Building a superpotential for a deep Gaussian cluster potential with Coulomb repulsion, one function at a time

In the continuum in three dimensions, H = −10.4∇² + V(r), in MeV and fm, with V(r) = −60e^(−0.2r²) + 6 erf(0.75r)/r. Bound the lowest level E with ℓ = 0 and with ℓ = 1 by factorizing H. Errors are relative to the binding energy.

Bounds are rounded outwards (lower ones down, upper ones up). Errors come from the printed numbers, unless stated otherwise.

For ℓ = 0 and any φ(r), let A = d/dr − 1/r + φ. On reduced radial functions H = 10.4A†A + L, where L = V + 10.4(φ′ + 2φ/r − φ²), so E ≥ inf L (Barta), as A†A ≥ 0. If the solution of Au = 0 has a finite norm and energy, it gives the upper bound ⟨L⟩. Maximizing inf L is a convex problem. Of 22 candidate terms, each step adds the one that does best and can be rounded and proved in interval arithmetic, with near ties going to the shorter formula. A few of the others, picked by rank, are compared with it, using unrounded and uncertified optima. The tables give each step's bounds, L at a few radii, and the time to round and prove the lower bound. Errors are measured from the middle of the node count's interval.

1. Alone, r e^(−0.2r) leaves an error of 5.0%. Using r e^(−0.04r²) instead would make it about the same, and using r/(4 + r²) instead would make it 2.7 times as large. With φ = 1.008r e^(−0.2r), L = 6 erf(0.75r)/r + 31.4496e^(−0.2r) − 2.09664r e^(−0.2r) − 10.5670656r²e^(−0.4r) − 60e^(−0.2r²) ≥ −28, tightest at r ≈ 0.96 and 5.8.
2. Adding r e^(−0.04r²) removes 61% of the error. That gain would be 31% as large with r/(4 + r²), under 1% with 1/√r and under 1% with 1/(5 + r). With φ = 0.4r e^(−0.2r) + 0.533r e^(−0.04r²), L = 6 erf(0.75r)/r + 12.48e^(−0.2r) − 0.832r e^(−0.2r) + 16.6296e^(−0.04r²) − 0.443456r²e^(−0.04r²) − 1.664r²e^(−0.4r) − 4.43456r²e^(−0.04r(5 + r)) − 2.9545256r²e^(−0.08r²) − 60e^(−0.2r²) ≥ −27.19, tightest at r ≈ 0.78 and 3.9.
3. Adding r e^(−0.25r²) removes 95% of the error. That gain would be 93% as large with r e^(−0.5r), 6.3% with 1/(5 + r) and under 1% with 1/r. With φ = −0.03r e^(−0.2r) + 0.854r e^(−0.04r²) + 0.081r e^(−0.25r²), φ′ = 0.006(r − 5)e^(−0.2r) + 0.03416(25 − 2r²)e^(−0.04r²) + 0.0405(2 − r²)e^(−0.25r²) and L ≥ −26.696, tightest at r ≈ 1.2 and 2.9.
4. Adding r/(4 + r²) removes 74% of the error. That gain would be 97% as large with r e^(−2r). With φ = 0.04r e^(−0.2r) + 0.837r e^(−0.04r²) + 0.1344r e^(−0.25r²) − 0.4145r/(4 + r²), φ′ = 0.008(5 − r)e^(−0.2r) + 0.03348(25 − 2r²)e^(−0.04r²) + 0.0672(2 − r²)e^(−0.25r²) + 0.4145(2 + r)(r − 2)/(4 + r²)² and L ≥ −26.6755, tightest at r ≈ 0.54, 1.4 and 2.8.
5. Adding r e^(−r²) removes 57% of the error. That gain would be 54% as large with r/(1 + r²). The term r e^(−0.2r) drops out. With φ = 0.897r e^(−0.04r²) + 0.1828r e^(−0.25r²) − 0.753r/(4 + r²) + 0.01393r e^(−r²), φ′ = 0.03588(25 − 2r²)e^(−0.04r²) + 0.0914(2 − r²)e^(−0.25r²) + 0.753(2 + r)(r − 2)/(4 + r²)² + 0.01393(1 − 2r²)e^(−r²) and L ≥ −26.6714, tightest at r ≈ 1.5 and 2.5.

A validated node count gives −26.66830 < E < −26.66829.
step | lower | error | upper | error | L(0.2) | L(0.7) | L(1.2) | L(1.9) | L(3) | time
1 | −28 | 5.0% | u ∉ L² | – | −25.1 | −27.6 | −27.7 | −25.2 | −22.8 | 20 ms
2 | −27.19 | 2.0% | u ∉ L² | – | −26.42 | −27.18 | −26.89 | −25.94 | −26.36 | 40 ms
3 | −26.696 | 0.10% | u ∉ L² | – | −26.650 | −26.661 | −26.696 | −26.640 | −26.686 | 80 ms
4 | −26.6755 | 0.027% | u ∉ L² | – | −26.6506 | −26.6735 | −26.6729 | −26.6624 | −26.6652 | 0.1 s
5 | −26.6714 | 0.012% | u ∉ L² | – | −26.6713 | −26.6713 | −26.6712 | −26.6707 | −26.6248 | 0.1 s

Refitting without one term multiplies the final unrounded error by 70 (r e^(−0.04r²)), 8.8 (r e^(−0.25r²)), 5.0 (r/(4 + r²)) and 3.5 (r e^(−r²)). At step 4 the dual optimum (uncertified), the lowest-energy distribution that these terms can't rule out, puts probabilities 0.2962, 0.6287 and 0.0751 at r ≈ 0.5594, 1.436 and 2.845. Its ⟨r⟩ ≈ 1.28 and ⟨V⟩ ≈ −38.7 compare with the true 1.28 and −38.7.

For ℓ = 1, L = V + 10.4(φ′ + 4φ/r − φ²).

1. Alone, r e^(−0.04r²) leaves an error of 27%. Using r e^(−0.2r) instead would make it 1.3 times as large, and using r/(4 + r²) instead would make it 1.4 times as large. With φ = 0.79r e^(−0.04r²), L = 6 erf(0.75r)/r + 41.08e^(−0.04r²) − 0.65728r²e^(−0.04r²) − 6.49064r²e^(−0.08r²) − 60e^(−0.2r²) ≥ −13.9, tightest at r ≈ 0 and 4.1.
2. Adding r e^(−0.25r²) removes 93% of the error. That gain would be 96% as large with r/(4 + r²). With φ = 0.73r e^(−0.04r²) + 0.13r e^(−0.25r²), L = 6 erf(0.75r)/r + 37.96e^(−0.04r²) − 0.60736r²e^(−0.04r²) − 5.54216r²e^(−0.08r²) − 60e^(−0.2r²) + 6.76e^(−0.25r²) − 0.676r²e^(−0.25r²) − 1.97392r²e^(−0.29r²) − 0.17576r²e^(−0.5r²) ≥ −11.14, tightest at r ≈ 1.5.
3. Adding r/(25 + r²) removes 59% of the error. That gain would be 68% as large with r e^(−0.2r). With φ = 1.2r e^(−0.04r²) + 0.1r e^(−0.25r²) − 11.23r/(25 + r²), φ′ = (1.2 − 0.096r²)e^(−0.04r²) + 0.05(2 − r²)e^(−0.25r²) + 11.23(5 + r)(r − 5)/(25 + r²)² and L ≥ −11.026, tightest at r ≈ 1.4 and 3.1.

A validated node count gives −10.9477 < E < −10.9476.
step | lower | error | upper | error | L(0.5) | L(1.2) | L(1.8) | L(2.6) | L(4) | time
1 | −13.9 | 27% | u ∉ L² | – | −13.3 | −11.4 | −10.3 | −10.8 | −13.7 | 20 ms
2 | −11.14 | 1.8% | u ∉ L² | – | −10.46 | −11.06 | −11.06 | −10.73 | −11.09 | 30 ms
3 | −11.026 | 0.72% | u ∉ L² | – | −10.788 | −11.012 | −10.988 | −10.969 | −10.190 | 60 ms

At step 3 the dual optimum (uncertified), the lowest-energy distribution that these terms can't rule out, puts probabilities 0.70 and 0.30 at r ≈ 1.47 and 2.96. Its ⟨r⟩ ≈ 1.92 and ⟨V⟩ ≈ −27.3 compare with the true 1.89 and −27.4.